A one-dimensional mixture of three Bose gases with contact repulsion

Spinless particles fill an infinite line, with ħ = 1, total density 1 and pair potentials λc δ(x − x′). We bound the ground-state energy per particle, E, at λ = 0.05, 0.2, 0.5 and 5.

Species | Density | Mass | c with A | c with B | c with C
A (boson) | 0.2 | 1 | 4 | 2 | 0
B (boson) | 0.3 | 1 | 2 | 6 | 6
C (boson) | 0.5 | 1 | 0 | 6 | 6

Bounds on E and e(γ) are rounded outwards (lower ones down, upper ones up). Gaps come from the printed numbers.

A Lieb–Liniger gas of density n, inverse mass μ and coupling g has the energy density μn³e(γ)/2, with γ = g/(μn). Here e rises from γ at weak coupling to π²/3, and is enclosed from its integral equation, at the unrounded γ. The lowest state of any symmetry is bosonic, so this is a lower bound for any set of species that share μ and g. Split H into such pieces, where the μ's of those that hold a species add to at most its 1/mass, and the g's of those that hold a pair to at most its λc. The pieces' energies add to a lower bound.

λ | Piece | n | μ | g | γ | e(γ) ≥ | Energy
0.05 | BC | 0.8 | 1 | 0.3 | 0.375 | 0.286578 | 0.0733640
0.05 | A | 0.2 | 1 | 0.2 | 1.00 | 0.639149 | 0.0025566
So E ≥ 0.07592. Unused coupling: AB 0.1.
0.2 | BC | 0.8 | 1 | 1.2 | 1.50 | 0.8622 | 0.22072
0.2 | A | 0.2 | 1 | 0.8 | 4.00 | 1.584 | 0.00634
So E ≥ 0.2270. Unused coupling: AB 0.4.
0.5 | BC | 0.8 | 1 | 3 | 3.75 | 1.53149 | 0.392061
0.5 | A | 0.2 | 1 | 2 | 10.0 | 2.31075 | 0.009243
So E ≥ 0.4013. Unused coupling: AB 1.
5 | BC | 0.8 | 1 | 30 | 37.5 | 2.966 | 0.75930
5 | A | 0.2 | 1 | 20 | 100 | 3.162 | 0.01265
So E ≥ 0.7719. Unused coupling: AB 10.

From above, a group of species shares one Lieb–Liniger wavefunction, with μ averaged over its particles and g over its pairs. Groups that overlap are independent, and add the mean field λc n n′ for each two of their species. Separate domains divide the line; n is then the density inside one, and its energy is weighted by its share.

λ | Group | Domain (share) | n | μ | g | γ | e(γ) ≤ | Energy
0.05 | A | 1 (0.64) | 5/16 | 1 | 0.2 | 0.640 | 0.4490 | 0.004385
0.05 | C | 1 (0.64) | 25/32 | 1 | 0.3 | 0.384 | 0.2925 | 0.044632
0.05 | B | 2 (0.36) | 5/6 | 1 | 0.3 | 0.360 | 0.2767 | 0.028823
So E ≤ 0.07784.
0.2 | A | 1 (0.63) | 20/63 | 1 | 0.8 | 2.52 | 1.218 | 0.01228
0.2 | C | 1 (0.63) | 50/63 | 1 | 1.2 | 1.51 | 0.8672 | 0.13656
0.2 | B | 2 (0.37) | 30/37 | 1 | 1.2 | 1.48 | 0.8542 | 0.08423
So E ≤ 0.2331.
0.5 | A | 1 (0.63) | 20/63 | 1 | 2 | 6.30 | 1.9584 | 0.01974
0.5 | C | 1 (0.63) | 50/63 | 1 | 3 | 3.78 | 1.5382 | 0.24222
0.5 | B | 2 (0.37) | 30/37 | 1 | 3 | 3.70 | 1.5208 | 0.14997
So E ≤ 0.4120.
5 | A | 1 (0.63) | 20/63 | 1 | 20 | 63.0 | 3.0908 | 0.03115
5 | C | 1 (0.63) | 50/63 | 1 | 30 | 37.8 | 2.9686 | 0.46747
5 | B | 2 (0.37) | 30/37 | 1 | 30 | 37.0 | 2.9622 | 0.29211
So E ≤ 0.7908.

Method | λ = 0.05 | λ = 0.2 | λ = 0.5 | λ = 5
E ≥, pieces of one species (0.02 s per λ) | 0.03779 | 0.1015 | 0.1603 | 0.2479
E ≥, pieces of up to two species (0.04 s) | 0.07592 | 0.2270 | 0.4013 | 0.7719
E ≥, pieces of up to three species (0.04 s) | 0.07592 | 0.2270 | 0.4013 | 0.7719
E ≤, all independent | 0.08880 | 0.3056 | 0.6704 | 5.3480
E ≤, one group | 0.08675 | 0.2813 | 0.5457 | 1.3759
E ≤, all apart | 0.11028 | 0.3454 | 0.6431 | 1.4298
E ≤, best grouping | 0.07784 | 0.2331 | 0.4120 | 0.7908
best gap/upper bound | 2.5% | 2.6% | 2.6% | 2.4%